Is there a complete gap above band 1 of a body-centred cubic lattice with space group Im3̄m?

An atom in the infinite continuum has H = −∇² + V with

V = −0.5 [cos(x + y) + cos(x − y) + cyclic] − 0.8 (cos 2x + cos 2y + cos 2z).

Lengths are in units of a/2π and energies of (2πħ/a)²/2m, for a cube of side a. Reciprocal vectors G = (h, j, l) have integer entries with h + j + l even, and |G|² = h² + j² + l². Bound Δ = min E₂(k) − max E₁(k), over the whole Brillouin zone of the primitive cell. “+ cyclic” adds the two images, under x → y → z → x, of all the terms before it in its sum.

Bounds are rounded outwards (lower ones down, upper ones up), and squared distances are rounded up. Percentages and bounds on Δ come from the printed numbers, unless marked “before rounding” or “by slope”.

Term by term, V ≥ v = −(0.5×6 + 0.8×3) = −5.4. Treated as separate oscillators (uncertified), the wells give Δ ≈ 2.5.

well at (in units of π) | per primitive cell | V | curvatures κ | quanta √(2κ) | lowest level
(0, 0, 0) | 1 | −5.40 | 5.20, 5.20, 5.20 | 3.22, 3.22, 3.22 | −0.57
(0, 0, 1) | 3 | −1.40 | 1.20, 3.20, 3.20 | 1.55, 2.53, 2.53 | 1.91

Symmetry and time reversal leave 1/48 of the zone, a tetrahedron with corners Γ = (0, 0, 0), N = (1/2, 1/2, 0), P = (1/2, 1/2, 1/2) and H = (1, 0, 0), where |k|² ≤ 1. Plane waves up to a cutoff give upper bounds. On the rest H(k) ≥ d(G) = (|G| − |k|max)² − 5.4. If every d exceeds 0.9, subtracting Σ V|G⟩⟨G|V/(d − 0.9) over them (Schur) gives a lower matrix, whose levels below 0.9 are lower bounds at every k. Where a coarse search puts the edges, the two matrices give:

G² up to | waves | least d | E₁ at H | E₂ at N
4 | 19 | (√6 − 1.00)² − 5.4 ≈ −3.3 | ≤ −0.72, no lower bound | ≤ 0.61, no lower bound
10 | 79 | (√12 − 1.00)² − 5.4 ≈ 0.7 | ≤ −1.20, no lower bound | ≤ 0.43, no lower bound
16 | 141 | (√18 − 1.00)² − 5.4 ≈ 5.1 | [−1.257, −1.236] | [0.4029, 0.4108]
26 | 321 | (√30 − 1.00)² − 5.4 ≈ 14.6 | [−1.24382, −1.24370] | [0.40793, 0.40799]

With 321 waves, the symmetry points and corners show that Δ ≤ 0.41 + 1.25 = 1.66:

k | levels for V = 0 | E₁ | E₂
Γ | 0, 2 (×12) | [−1.30, −1.29] | [0.71, 0.72]
N | 1/2 (×2) | [−1.26, −1.25] | [0.40, 0.41]
P | 3/4 (×4) | [−1.26, −1.25] | [0.58, 0.59]
H | 1 (×6) | [−1.25, −1.24] | [0.78, 0.79]

In between, use that H(k) − |k|² is affine in k. Cut the domain into eight cells and freeze the lowest state of each centre. Its energy is at least E₁ and convex in k, so the corners prove E₁ ≤ −1.15:

corners (worst 6 cells) | top Ritz value there
(1/2, 0, 0), (3/4, 1/4, 0), (3/4, 1/4, 1/4), H | −1.17, −1.23, −1.19, −1.15
(1/4, 1/4, 0), N, (1/4, 1/4, 1/4), (1/2, 0, 0) | −1.25, −1.16, −1.22, −1.18
(1/4, 1/4, 1/4), N, P, (1/2, 1/4, 1/4) | −1.21, −1.17, −1.16, −1.23
(1/2, 0, 0), N, (1/2, 1/4, 1/4), (3/4, 1/4, 1/4) | −1.18, −1.17, −1.23, −1.19
(1/2, 0, 0), N, (3/4, 1/4, 1/4), (3/4, 1/4, 0) | −1.17, −1.17, −1.19, −1.23
(1/2, 1/4, 1/4), N, P, (3/4, 1/4, 1/4) | −1.23, −1.17, −1.17, −1.20

For E₂, cut the domain afresh, and in each cell add to the lower matrix a large multiple of the projector on the centre's lowest state. That has rank one, so the least eigenvalue μ is still at most E₂. For any point c, μ − |k − c|² is concave in k, so its least value at the corners bounds the whole cell. With rounded entries this gives E₂ ≥ 0.34:

corners (worst 6 cells) | μ there | c | squared distance to c | least difference
(1/4, 1/4, 1/4), N, (1/2, 1/4, 1/4), (1/2, 0, 0) | 0.48, 0.36, 0.45, 0.49 | (0.49, 0.38, 0.01) | 0.14, 0.02, 0.08, 0.15 | 0.34
(1/4, 1/4, 0), N, (1/4, 1/4, 1/4), (1/2, 1/4, 0) | 0.50, 0.36, 0.48, 0.45 | (0.46, 0.46, 0.05) | 0.10, 0.01, 0.13, 0.05 | 0.35
(1/2, 0, 0), N, (1/2, 1/4, 1/4), (3/4, 1/4, 1/4) | 0.48, 0.39, 0.46, 0.52 | (0.5, 0.34, 0) | 0.12, 0.03, 0.08, 0.14 | 0.36
(1/2, 0, 0), N, (3/4, 1/4, 1/4), H | 0.46, 0.40, 0.54, 0.65 | (0.56, 0.31, 0) | 0.10, 0.04, 0.11, 0.29 | 0.36
(1/4, 1/4, 1/4), N, P, (1/2, 1/4, 1/4) | 0.46, 0.39, 0.51, 0.46 | (0.45, 0.45, 0.13) | 0.10, 0.03, 0.15, 0.06 | 0.36
(1/2, 1/4, 1/4), N, P, (3/4, 1/4, 1/4) | 0.45, 0.40, 0.52, 0.54 | (0.5, 0.48, 0.13) | 0.07, 0.02, 0.14, 0.13 | 0.38

Conversely, E₁ ≥ −1.24382 at H and E₂ ≤ 0.40799 at N, so Δ ≤ 1.65181. The slack is the distance to that, as a share of its size. Now bisect the worst cell repeatedly, each half keeping its parent's bound if that is better. Here the corner values and distances aren't rounded. For comparison, the last column uses only that √(E + 5.4) has slope at most 1 in k, with at least as many cells.

cells | max E₁ ≤ | min E₂ ≥ | Δ ≥ | slack | time | Δ ≥, by slope
1 + 1 | −0.91 | 0.24 | 1.15 | 30% | 93 ms | −3.39
8 + 8 | −1.15 | 0.34 | 1.49 | 9.8% | 0.7 s | −0.85
40 + 40 | −1.216 | 0.405 | 1.621 | 1.9% | 3.7 s | 0.07
200 + 40 | −1.2407 | 0.4056 | 1.6463 | 0.33% | 6.1 s | 0.70

So 1.6463 ≤ Δ ≤ 1.65181, and the gap is complete. Before rounding, the cutoff's uncertainty in the two levels behind the upper bound makes up 2.9% of this interval. Discarding the cells whose bounds rule them out puts the minimum within 0.26 of N, up to symmetry. The oscillator estimate is about 1.5 times the gap.

The same proof at other depths gives:

V scaled by | max E₁ | min E₂ | Δ
0.25 | [0.59, 0.60] | [0.54, 0.55] | [−0.06, −0.04]
0.5 | [0.08, 0.09] | [0.55, 0.56] | [0.46, 0.48]
0.75 | [−0.54, −0.53] | [0.50, 0.52] | [1.03, 1.06]
1 | [−1.24382, −1.2407] | [0.4056, 0.40799] | [1.6463, 1.65181]

The gap opens between 0.25 and 0.5 times this depth.